Certifying the spin gap of a ring of 12 sites in the Hubbard model

The 12 sites have one orbital each, and the 12 bonds are 1–2–…–12 and 1–12. The Hamiltonian is H = −t Σ hᵢⱼ + U Σ nᵢ↑nᵢ↓, where hᵢⱼ = Σσ (c†ᵢσ cⱼσ + h.c.) hops along a bond. Here t = 1 and U = 8, so energies are in units of t.

For 12 electrons in this finite lattice model, E(S) is the lowest energy with total spin S. Which spin lies lowest, and by how much?

Bounds are rounded outwards (lower ones down, upper ones up). Gaps and percentages come from the rounded numbers.

The one-electron levels are ±2, ±1.732 (twice), ±1 (twice) and 0 (twice), so 12 free electrons leave an open shell, with two in the two orbitals at 0. That level is spanned by |1⟩ − |3⟩ + |5⟩ − |7⟩ + |9⟩ − |11⟩ and |2⟩ − |4⟩ + |6⟩ − |8⟩ + |10⟩ − |12⟩, which share no site. Sites 1, 3, 5, 7, 9 and 11 form one sublattice, against six in the other, so Lieb's theorem gives S = 0, but not the size of the gap. The table has the first four of the seven possible spins.

S | multiplets | free electrons | E(S) ≤ (Lanczos vector)
0 | 226,512 | −14.93 | −3.962
1 | 382,239 | −14.93 | −3.796
2 | 196,625 | −12.93 | −3.343
3 | 44,044 | −10.93 | −2.671

The trial states suggest Δ = E(1) − E(0) ≈ 0.166, but a positive lower bound on Δ needs a lower bound on E(1) above −3.962. We minimize ⟨H⟩ over moments for which ⟨A†B⟩ is a positive semidefinite matrix, and verify the dual solution in interval arithmetic. The sector enters as ⟨A†Z⟩ = 0 for Z = Σnᵢ − 12 and the total Sᶻ − S and S⁺, which annihilate a multiplet's top state. Moments are averaged over particle–hole conjugation and the 24 permutations of the sites that preserve H. Rung 0 draws A and B from 1, cᵢσ, nᵢ, nᵢ↑nᵢ↓, cᵢ↑cᵢ↓ and the spins Sᵢ, and each later rung adds a family, all together with adjoints, spin-rotated images and i ↔ j.

rung | added | moments | seconds | E(0) ≥ | E(1) ≥ | Δ ≥ | Δ ≤
0 | – | 28 and 44 | 0.07 | −14.929 | −14.929 | −10.967 | 11.133
1 | nᵢ↓cᵢ↑ on the 12 sites | 34 and 56 | 0.08 | −5.185 | −4.789 | −0.827 | 1.389
2 | Sᶻᵢcⱼ↑ + S⁻ᵢcⱼ↓ on the 12 bonds | 52 and 94 | 0.1 | −4.536 | −4.326 | −0.364 | 0.740
3 | Sᶻᵢcₖ↑ + S⁻ᵢcₖ↓ on the 12 pairs i, k two bonds apart | 81 and 153 | 0.2 | −4.310 | −4.135 | −0.173 | 0.514
4 | nᵢcⱼ↑ on the 12 bonds | 116 and 226 | 0.4 | −4.303 | −4.123 | −0.161 | 0.507
5 | three-site density matrices, ρ ⪰ 0 on the 12 connected triples | 131 and 261 | 0.5 | −4.277 | −4.109 | −0.147 | 0.481
6 | c†c and cc on all 66 pairs (the D, Q and G conditions) | 279 and 619 | 2.7 | −4.241 | −4.089 | −0.127 | 0.445
7 | Sᵢ×Sⱼ on the 12 bonds | 301 and 696 | 3.4 | −4.159 | −3.991 | −0.029 | 0.363
8 | the spin-½ parts of c†cc, one factor per site, on the 12 connected triples | 440 and 987 | 7.1 | −4.115 | −3.946 | 0.016 | 0.319

Rung 8 is the first to prove Δ > 0, and the last bracket is 183% as wide as the expected gap. For the other spins, rung 2 without the condition on S⁺ gives E(S) ≥ −3.729 for all S ≥ 2. So the ground state is a singlet, and these bounds put every other spin at least 0.016 higher. The differences of each rung's two lower bounds, 0.396, 0.210, 0.175, 0.180, 0.168, 0.152, 0.168 and 0.169 from rung 1 on, are only estimates. At rung 8, a rotation-invariant mixture with only ⟨S²⟩ ≥ 2 has 440 moments and gives E(1) ≥ −4.039, a loss of 0.093. Keeping Sᶻ = 1 but dropping the condition on S⁺ gives −3.946, with no loss at these digits.

Some uncertified moments at rung 8, beside the symmetry-averaged trial states', are:

moment | S = 0, optimum | S = 0, trial | S = 1, optimum | S = 1, trial
⟨Sᶻ₁⟩ | 0.000 | 0.000 | 0.083 | 0.083
⟨h₁₂⟩ | 0.652 | 0.626 | 0.628 | 0.600
electrons per orbital at −1.732 | 1.554 | 1.536 | 1.538 | 1.517
electrons per orbital at −1.000 | 1.417 | 1.367 | 1.383 | 1.338
electrons per orbital at 0.000 | 1.000 | 1.000 | 1.000 | 1.000
electrons per orbital at 1.000 | 0.583 | 0.633 | 0.617 | 0.662

For other values of U the first rungs give these lower bounds on Δ.

U | E(0) ≤ | E(1) ≤ | difference | rung 1 | rung 2 | rung 3 | rung 4 | rung 5 | rung 6 | rung 7 | rung 8
−8 | −51.962 | −47.039 | 4.923 | 2.791 | 3.227 | 3.447 | 3.893 | 4.401 | 4.437 | 4.464 | 4.501
−2 | −22.041 | −21.471 | 0.570 | 0.032 | 0.100 | 0.215 | 0.338 | 0.409 | 0.469 | 0.480 | 0.512
1 | −12.249 | −12.204 | 0.045 | −0.122 | −0.058 | −0.029 | −0.015 | −0.006 | 0.019 | 0.020 | 0.028
2 | −10.041 | −9.895 | 0.146 | −0.388 | −0.150 | −0.088 | −0.058 | −0.033 | 0.033 | 0.043 | 0.062
4 | −6.920 | −6.670 | 0.250 | −0.804 | −0.318 | −0.184 | −0.155 | −0.123 | −0.048 | 0.006 | 0.031
16 | −2.065 | −1.978 | 0.087 | −0.488 | −0.241 | −0.085 | −0.081 | −0.075 | −0.069 | 0.018 | 0.038